The one-dimensional soft-Coulomb model of He–H–H

Four electrons on a continuous line repel by w(r) = 1/√(r² + 2.25), in atomic units. Fixed nuclei of charges 2, 1 and 1 at x = −3.25, 0.75 and 3.25 attract each with v(x) = −2/√((x + 3.25)² + 2.25) − 1/√((x − 0.75)² + 2.25) − 1/√((x − 3.25)² + 2.25). E is the lowest singlet, and E′ the lowest triplet. Nuclear repulsion is not included.

Bounds, including those on v, orbital energies and Onsager's cost, are rounded outwards (lower ones down, upper ones up). Gaps and the percentage recovered come from the printed numbers.

Cutting the line at ±19 with Neumann conditions can only lower E, and v ≥ −0.222 outside. With one, two, three or four electrons out there, their repulsion dropped and the rest bounded as below, the energy is at least −3.286 − 0.222 = −3.508, −2.563 − 2 × 0.222 = −3.007, −1.472 − 3 × 0.222 = −2.138 or −4 × 0.222 = −0.888. So a lower bound for |x| < 19 holds on the whole line, up to −3.508.

At the nuclei, v(−3.25) = −4/3 − 1/√18.25 − 1/√44.5 = −1.717, v(0.75) = −2/√18.25 − 2/3 − 1/√8.5 = −1.478 and v(3.25) = −2/√44.5 − 1/√8.5 − 2/3 = −1.309. Inside the cuts, orbitals 1 to 6 have energies of at least −1.472, −1.302, −1.064, −0.857, −0.660, −0.518. Dropping w gives E ≥ −2 × 1.472 − 2 × 1.302 = −5.548.

Onsager: w is positive definite, so the four electrons with countercharges 1.6, 1 and 0.9 at −3.25, 0.75 and 3.25 have energy ≥ 0, self-terms included. In place of their repulsion, v becomes −0.4/√((x + 3.25)² + 2.25) − 0.1/√((x − 3.25)² + 2.25), at a cost of ½(4 + 1.6² + 1² + 0.9²)w(0) + 0.9w(2.5) + 1.6w(4) + 1.44w(6.5) ≤ 3.690. The new levels inside the cuts give E ≥ −2 × 0.180 − 2 × 0.085 − 3.690 = −4.220, recovering 71% of w's effect (about 1.86).

A preliminary trial state gives E ≤ −3.68. Bazley's inequality w ≥ P[P(w + c)⁻¹P]⁻¹P − c holds for any projection P and shift c > 0. If P keeps the orbital products with energy under the cutoff −3.68 + 6c, all others stay at or above −3.68, and a finite matrix gives the bound. Projected singly, the pairs in the orbitals (1,1,2,2), even or odd under exchange, would trade means for harmonic means:
pair | number | ⟨w⟩ | 1/⟨1/(w + 0.05)⟩ − 0.05
(1,1) even | 1 | 0.476 | 0.425
(1,2) odd | 3 | 0.322 − 0.065 ≈ 0.257 | 0.233
(1,2) even | 1 | 0.322 + 0.065 ≈ 0.387 | 0.316
(2,2) even | 1 | 0.412 | 0.331
First order is about −5.548 + 0.476 + 3 × 0.257 + 0.387 + 0.412 ≈ −3.502. The cutoff −3.38 keeps 359 singlets and gives −3.686. The best trial state's main configurations in the first eight orbitals have these uncertified weights.
orbitals | energy | in that matrix's lowest state | in the best trial state
(1,1,2,2) | −2 × 1.472 − 2 × 1.302 = −5.548 | 0.6223 | 0.6206
(1,1,2,3) | −2 × 1.472 − 1.302 − 1.064 = −5.310 | 0.1338 | 0.1336
(1,1,2,4) | −2 × 1.472 − 1.302 − 0.857 = −5.103 | 0.1067 | 0.1072
(1,2,2,3) | −1.472 − 2 × 1.302 − 1.064 = −5.140 | 0.0795 | 0.0787
(1,2,2,5) | −1.472 − 2 × 1.302 − 0.660 = −4.736 | 0.0098 | 0.0101
(1,1,2,5) | −2 × 1.472 − 1.302 − 0.660 = −4.906 | 0.0082 | 0.0081
(1,1,2,6) | −2 × 1.472 − 1.302 − 0.518 = −4.764 | 0.0076 | 0.0078
all others | – | 0.0321 | 0.0339

Rayleigh–Ritz with walls at ±19 gives upper bounds, and gaps are relative to w's effect, 1.86.
c | cutoff | Neumann states | lower | upper | gap | time
0.05 | −3.38 | 359 | −3.6857 | −3.6828 | 0.16% | 0.15 s
0.15 | −2.78 | 1052 | −3.68420 | −3.68320 | 0.054% | 0.63 s
So −3.68420 ≤ E ≤ −3.68320. The trial state has ⟨Σw⟩ ≈ 1.70 and largest natural occupations 1.979, 1.932, 0.066, 0.018, with 1.93, 0.99 and 1.08 electrons nearest to x = −3.25, 0.75 and 3.25.

The same method encloses the other state.
state | bound without w (inside the cuts) | main orbitals and weight | lower | upper | minus E
lowest triplet | −5.310 | (1,1,2,3), 57% | −3.5519 | −3.5499 | [0.13130, 0.13430]

Moving the three nuclei gives:
spacings | nuclear repulsion | that plus E | E′ − E
3, 1.5 | w(1.5) + 2w(3) + 2w(4.5) = 1.4893 | [−2.5328, −2.5309] | [0.1711, 0.1823]
3.5, 2 | w(2) + 2w(3.5) + 2w(5.5) = 1.2760 | [−2.5671, −2.5653] | [0.1609, 0.1660]
4, 2.5 | w(2.5) + 2w(4) + 2w(6.5) = 1.110974 | [−2.57323, −2.57222] | [0.13130, 0.13430]
4.5, 3 | w(3) + 2w(4.5) + 2w(7.5) = 0.9813 | [−2.5672, −2.5644] | [0.0949, 0.1012]
5.5, 4 | w(4) + 2w(5.5) + 2w(9.5) = 0.7929 | [−2.5423, −2.5393] | [0.0397, 0.0462]
So along this path the total has a local minimum between (3.5, 2) and (4.5, 3).